How low can the lattice energy of rigid-ion ZrF₄ be, over all crystal structures?

Ions are modelled as classical hard spheres with central point charges: Zr⁴⁺ of radius 0.75 Å and F⁻ of radius 1.35 Å. Two ions that don't overlap have the energy Z_i Z_j/r, with r in Å, so the unit is e²/(4πε₀ Å), about 14.4 eV. The radii only define a model, which needn't reproduce a real compound. Bound E₀, the infimum of the Ewald energy per formula unit over all periodic arrangements with the composition ZrF₄, at any density and with any cell.

Bounds are rounded outwards (lower ones down, upper ones up). Gaps and the bounds on M come from the printed energy bounds.

Onsager spreads each charge over its ion's surface. By Newton's theorem no pair energy changes, and the total with the self-energies Z²/(2R) is a nonnegative field energy. So E₀ ≥ −(16/0.75 + 4/1.35)/2 ≈ −(21.3333 + 2.963)/2 ≥ −12.15. Shells of like sign may overlap, since that only lowers their repulsion. So the cations' shells can grow by δ if the anions' shrink by δ. The best δ solves 16/(0.75 + δ)² = 4/(1.35 − δ)², and δ = 0.65 gives E₀ ≥ −(16/1.4 + 4/0.7)/2 ≈ −(11.4286 + 5.7143)/2 ≥ −8.58.

The contact distances are Zr–Zr 1.5, Zr–F 2.1, F–F 2.7, and the radius ratio is 0.56. Each structure type (or its antitype) below has its free parameters tuned within a range and is shrunk until ions touch. Only the nearest shells are listed.
type | F around Zr | touching, to 0.5% | volume (Å³) | E, at most
SnF₄ (c/a = 1.81) | 6 at 2.10, 8 at 3.43 | Zr–F, F–F | 67.3 | −6.627
SiF₄ | 4 at 2.11, 4 at 2.53 | Zr–F, F–F | 76.8 | −6.484
The first is I4/mmm with a = 4.206 and c/a = 1.809, Zr at (0, 0, 0), F at (0, 1/2, 0) and (0, 0, 0.276).
The SnF₄ type lies 1.953 above the better smearing bound. No shells overlap in it, so all of that is field energy.

More generally, replace each pair energy by a smooth h_ij(r) that is no larger beyond contact. If the matrix of Fourier transforms ĥ_ij(k) is positive semidefinite, the sum of h over all pairs and self-pairs is a sum of squares over k, so E₀ ≥ −[h_ZrZr(0) + 4h_FF(0)]/2. A semidefinite program takes h_ij as a Gaussian-smoothed pair energy plus a polynomial in r² times a Gaussian, and interval arithmetic verifies it. Its dual is the relaxed optimum, a set of neighbour shells (uncertified, and counted only above 0.02 neighbours) that no crystal need have. Gaps are relative to the best lattice energy found.
method | F touching Zr | h_ZrZr(0), h_FF(0) | lower bound | gap | seconds (per Gaussian width)
ionic radii | – | 21.333, 0.741 | −12.15 | 83% | –
shifted radii | – | 11.429, 1.429 | −8.58 | 29% | –
degree 3 | 8.63 | 8.4246, 1.4888 | −7.190 | 8.5% | 0.1
degree 7 | 8.1 | 8.4974, 1.4083 | −7.066 | 6.6% | 0.2
degree 15 | 8.06 | 8.4754, 1.4085 | −7.055 | 6.5% | 0.5
degree 23 | 8.06 | 8.4752, 1.4084 | −7.055 | 6.5% | 0.7
So −7.055 ≤ E₀ ≤ −6.627.

nearest shells | relaxed optimum | SnF₄ type
Zr around Zr | 8.41 at 4.17, 7.59 at 5.18 | 4 at 4.21, 8 at 4.83
F around Zr | 8.06 at 2.10, 28.9 at 4.12 | 6 at 2.10, 8 at 3.43
F around F | 11.6 at 2.70, 15.9 at 4.13 | 4 at 2.71, 8 at 2.97–3.00
Without the hard cores between like charges, the bound falls to −7.74, and the optimum has F–F pairs at 1.84.

Write E = −4M/2.1, so that M is the Madelung constant at the contact distance. The SnF₄ type has M ≥ 3.479, and no arrangement of these ions has M > 3.704.